Weighted clusters for the transverse-field Ising antiferromagnet on the body-centred tetragonal lattice, J = (0.4, 1), h = 2

Spins 1/2 with Pauli matrices X, Y, Z sit on the infinite body-centred tetragonal lattice (square layers, each over the squares' centres of the last). Its 3D cell has one site (A), and A(0,0,1) is A shifted by (0,0,1) cells. Each cell's six bonds form two symmetry classes:
class 1, J₁ = 0.4: A–A(0,0,1), A–A(1,−1,0) (in a layer, making sheets)
class 2, J₂ = 1: A–A(1,0,0), A–A(0,1,0), A–A(1,0,1), A–A(0,1,1) (between layers, making a connected net)
H = Σ J ZᵢZⱼ − h Σ Xᵢ counts each bond once, with h = 2. Bound the ground-state energy per site, e.

Bounds are rounded outwards (lower ones down, upper ones up). Gaps and percentages come from the printed numbers.

Let z₁, z₂ be the means of ⟨ZZ⟩ over each class and x that of ⟨X⟩ over the sites. Then e = 0.8 z₁ + 4z₂ − 2x. A site's X term anticommutes with its half of its bonds, of norm 4.8. Their squares add, so e ≥ −√(2² + 4.8²) ≥ −5.2000.

Any state bounds e from above. These repeat a unit along the given cell vectors, perhaps with commuting or disjoint gates on top, so that interval arithmetic can evaluate them on the infinite lattice.
optimized unit | repeated by | e ≤
two unentangled spins | (1,1,1) (1,−1,0) (0,0,1) | −3.5125 + 10⁻⁶
two spins with 12 commuting gates exp(−iθSᶻSᶻ), one a bond, in local axes | (1,1,1) (1,−1,0) (0,0,1) | −3.5143
one 4-site cluster | (1,1,1) (1,−1,1) (1,−1,−1) | −3.5129
one 4-site cluster joined by one 4-site gate | (1,1,1) (1,−1,1) (1,−1,−1) | −3.5134

For Anderson's cluster bound, spread one cell's total couplings, 0.8 for z₁, 4 for z₂ and −2 for x, over the matching terms in a cluster, to make an operator W. Averaged over its symmetry copies, ⟨W⟩ = e in the ground state, so e ≥ λ for its lowest eigenvalue λ. The weights can be tuned, and other terms added with weights that cancel over equivalent places, since neither changes that average. These are six of 50 clusters tried with tuned weights, each the best trade-off of bound and simplicity in its size range, except III, picked as a weaker contrast:
I, a triangle with two of its 22 neighbours: A, A(1,0,0), A(0,1,0), A(1,0,1), A(0,1,1)
II, a class-1 square with two of its 26 neighbours: A, A(0,0,1), A(1,−1,1), A(1,−1,0), A(0,−1,0), A(1,0,1)
III, a class-1 square with two of its 26 neighbours and one further site: A, A(0,0,1), A(1,−1,1), A(1,−1,0), A(−1,0,1), A(0,1,2), A(−1,1,2)
IV, A with eight of its twelve neighbours: A, A(1,0,0), A(−1,0,0), A(0,1,0), A(0,−1,0), A(1,0,1), A(−1,0,−1), A(0,1,1), A(0,−1,−1)
V, A with eight of its twelve neighbours and two further sites: A, A(1,0,0), A(−1,0,0), A(0,1,0), A(0,−1,0), A(1,0,1), A(−1,0,−1), A(0,1,1), A(0,−1,−1), A(1,1,1), A(−1,−1,−1)
VI, A with its twelve neighbours: A, A(0,0,1), A(0,0,−1), A(1,−1,0), A(−1,1,0), A(1,0,0), A(−1,0,0), A(0,1,0), A(0,−1,0), A(1,0,1), A(−1,0,−1), A(0,1,1), A(0,−1,−1)

The table has certified lower bounds on e, with the number of free weights in brackets. The gap is from a row's best bound to the best trial state's energy, relative to that energy's magnitude, 3.5143.
cluster | sites | bonds by class | equal weights | tuned weights | added pair terms | added three-site terms | gap | seconds
I | 5 | 4+4 | −3.7176 | −3.5275 (1) | none free | none free | 0.38% | 0.1
II | 6 | 4+8 | −3.6109 | −3.5230 (1) | none free | none free | 0.25% | 0.5
III | 7 | 4+4 | −5.1871 | −5.0102 (6) | −5.0098 (16) | −5.0098 (37) | 43% | 0.7
IV | 9 | 8+8 | −3.7739 | −3.5161 (1) | none free | none free | 0.051% | 0.7
V | 11 | 8+16 | −3.6455 | −3.5159 (3) | −3.5155 (8) | −3.5155 (32) | 0.034% | 3
VI | 13 | 12+24 | −3.5464 | −3.5157 (4) | −3.5148 (11) | not run | 0.014% | 8
On VI, tuned weights close 96% of the gap from −3.5464 and added pair terms 2.8%. The 6 sites of II beat the 7 of III by 1.4868.

Number the sites of II from 1 to 6. Each row's terms share its weight evenly.
for | terms | equal weight | mean in a ground state of that W | tuned weight
z₁ | 1–2, 1–4, 2–3, 3–4 | 0.8 | 0.748 | 0.8
z₂ | 1–5, 1–6, 2–5, 2–6, 3–5, 3–6, 4–5, 4–6 | 4 | −0.850 | 4
x | 1, 2, 3, 4 | −4/3 | 0.496 | −0.7
x | 5, 6 | −2/3 | 0.223 | −1.3
Equal weights let x be 0.223 on site 5 but 0.496 on the equivalent site 1. Tuning gives these two terms the weights −0.65 and −0.18, and both means become 0.337 in a mixture of the tuned W's lowest states. With these rounded weights, interval Cholesky factorization proves W ≥ −3.5230, so e ≥ −3.5230.

The best lower bound is the table's entry for VI with added pair terms, whose certificate isn't printed. So −3.5148 ≤ e ≤ −3.5143. Diagonalizing 15 sites with periods (2,1,1) (2,−2,1) (1,−2,−2) gives an uncertified −2.3803, which the upper bound rules out for the infinite lattice.

Retuning cluster V, without added terms, at other values of h gives these bounds, beside its uncertified means:
h | e ≥ | z₁ | z₂ | x
0.5 | −3.2196 | 0.99 | −0.99 | 0.08
1 | −3.2784 | 0.98 | −0.98 | 0.16
1.5 | −3.3769 | 0.94 | −0.94 | 0.24
2.5 | −3.6968 | 0.83 | −0.84 | 0.41
3 | −3.9220 | 0.74 | −0.76 | 0.50
4 | −4.5276 | 0.43 | −0.49 | 0.72
Used as a trial state at another h, the original ground state has energy e + (−x)(h − 2), which can't be below that row's bound. Since e ≤ −3.5143, h = 2.5 gives x ≤ (−3.6968 + 3.5143)/(−0.5) ≤ 0.365 and h = 1.5 gives x ≥ (−3.3769 + 3.5143)/0.5 ≥ 0.274.